Ground-state energy of a 4:1:2 mixture of vortices with Z = 1, 8 and 20 in 2 dimensions

Classical vortices of the species P, Q and R, with charges Z = 1, 8 and 20, fill a plane in the proportions 4:1:2. The pair energy is −Z_i Z_j ln r. A rigid background of charge density −1 neutralizes them, so a formula unit takes the area 52. Bound E₀, the infimum of the energy per formula unit P₄QR₂ over all periodic arrangements, with any cell.

Bounds are rounded outwards (lower ones down, upper ones up). Gaps and other differences come from the printed bounds.

Spread each charge over a disc of radius a. That can only lower the repulsions, and the smeared system's field energy is nonnegative. Undoing the self-energy and the change in the background's attraction leaves (Z²/2)(ln a − 1/4) − πZa²/4 per particle (Onsager, Lieb and Narnhofer). With one radius for all, the best area is ΣZ²/ΣZ = 868/52, so a = 2.305 and E₀ ≥ 36.9 (bounds use the unrounded a). It's better to let each cover just the background that it neutralizes, which gives Z²(½ ln a − 3/8):
species | a | bound per particle | number
P | 0.56419 | −0.66119 | 4
Q | 1.5958 | −9.04462 | 1
R | 2.5231 | 35.10023 | 2
The sum is E₀ ≥ 58.511.

Neutral crystals can coexist as thick slabs, and their energies add. The table gives Ewald energies per particle. It has the pure crystals and the best compounds tried (overall or for this composition), whose free parameters are tuned within a range.
formula | structure type | if unmixed | change | value, at most
P | triangular | – | – | −0.660558
Q | triangular | – | – | −9.004693
R | triangular | – | – | 35.349742
P₂R | centred honeycomb | 11.342875 | −0.061 | 11.281463
P₄R | squares in squares | 6.541502 | −0.038 | 6.503370
P₆Q | triangles in triangles | −1.852577 | −0.0044 | −1.856996
P₆R | triangles in triangles | 4.483771 | 0.00044 | 4.484208
The lowest combination with the right composition is Q + 2 P₂R, with E ≤ 58.6841. Here P₂R is p6mm with a = 5.040, R at (0, 0), P at (1/3, 2/3). This state is 0.1731 above the better smearing bound. Overlaps account (from unrounded values) for 14.9% (P–R), 2.9% (Q–Q) and under 0.1% (R–R), and field energy for the rest.

More generally, replace each pair energy by a smooth h_ij(r) that is no larger. If the matrix of Fourier transforms ĥ_ij(k) is positive semidefinite, the sum of h over all pairs and self-pairs is a sum of squares over k, so keeping k = 0 alone gives E₀ ≥ [Σ n_i n_j ∫(h_ij − v_ij)/52 − Σ n_i h_ii(0)]/2, where n = 4, 1, 2 and v_ij is the true pair energy. A semidefinite program takes h_ij as a Gaussian-smoothed pair energy plus a polynomial in r² times a Gaussian, and interval arithmetic verifies it. Its dual is the relaxed optimum, a set of neighbour shells (uncertified, and counted only above 0.02 neighbours) that no crystal need have. The uniform discs aren't among these functions, which is why a low degree can do worse. The table has the nearest shell of the pairs with R. Gaps are relative to ΣZ² = 868, the coupling of a formula unit.
method | R around P | R around Q | R around R | lower bound | gap | seconds (per Gaussian width)
one radius | – | – | – | 36.9 | 2.5% | –
own radii | – | – | – | 58.511 | 0.020% | –
degree 3 | – | – | – | 55.38 | 0.38% | 0.4
degree 7 | 2.62 at 3.10 | 4.57 at 3.99 | 3.82 at 4.93 | 58.344 | 0.039% | 0.9
degree 15 | 2.42 at 2.99 | 1.33 at 4.00 | 5 at 4.92 | 58.580 | 0.012% | 1.3
degree 25 | 2.36 at 2.99 | 2.56 at 4.00 | 4.51 at 4.92 | 58.5877 | 0.011% | 3.4
So 58.5877 ≤ E₀ ≤ 58.6841. For comparison, Q has 6 Q around Q at 3.04; P₂R has 3 P around P at 2.91, 3 R around P at 2.91 and 6 R around R at 5.04.

Do the species mix? For one species with Z = 1 at density 1, the same method proves an energy ε of at least −0.66055872 per particle. By scaling, a fully separated state, whatever its crystals, has E ≥ Σ n Z²(ε + ¼ ln Z) ≥ 59.0525, and the pure crystals above give E ≤ 59.0526. The combination above is lower, so mixing saves between 0.3684 and 0.4649 per formula unit.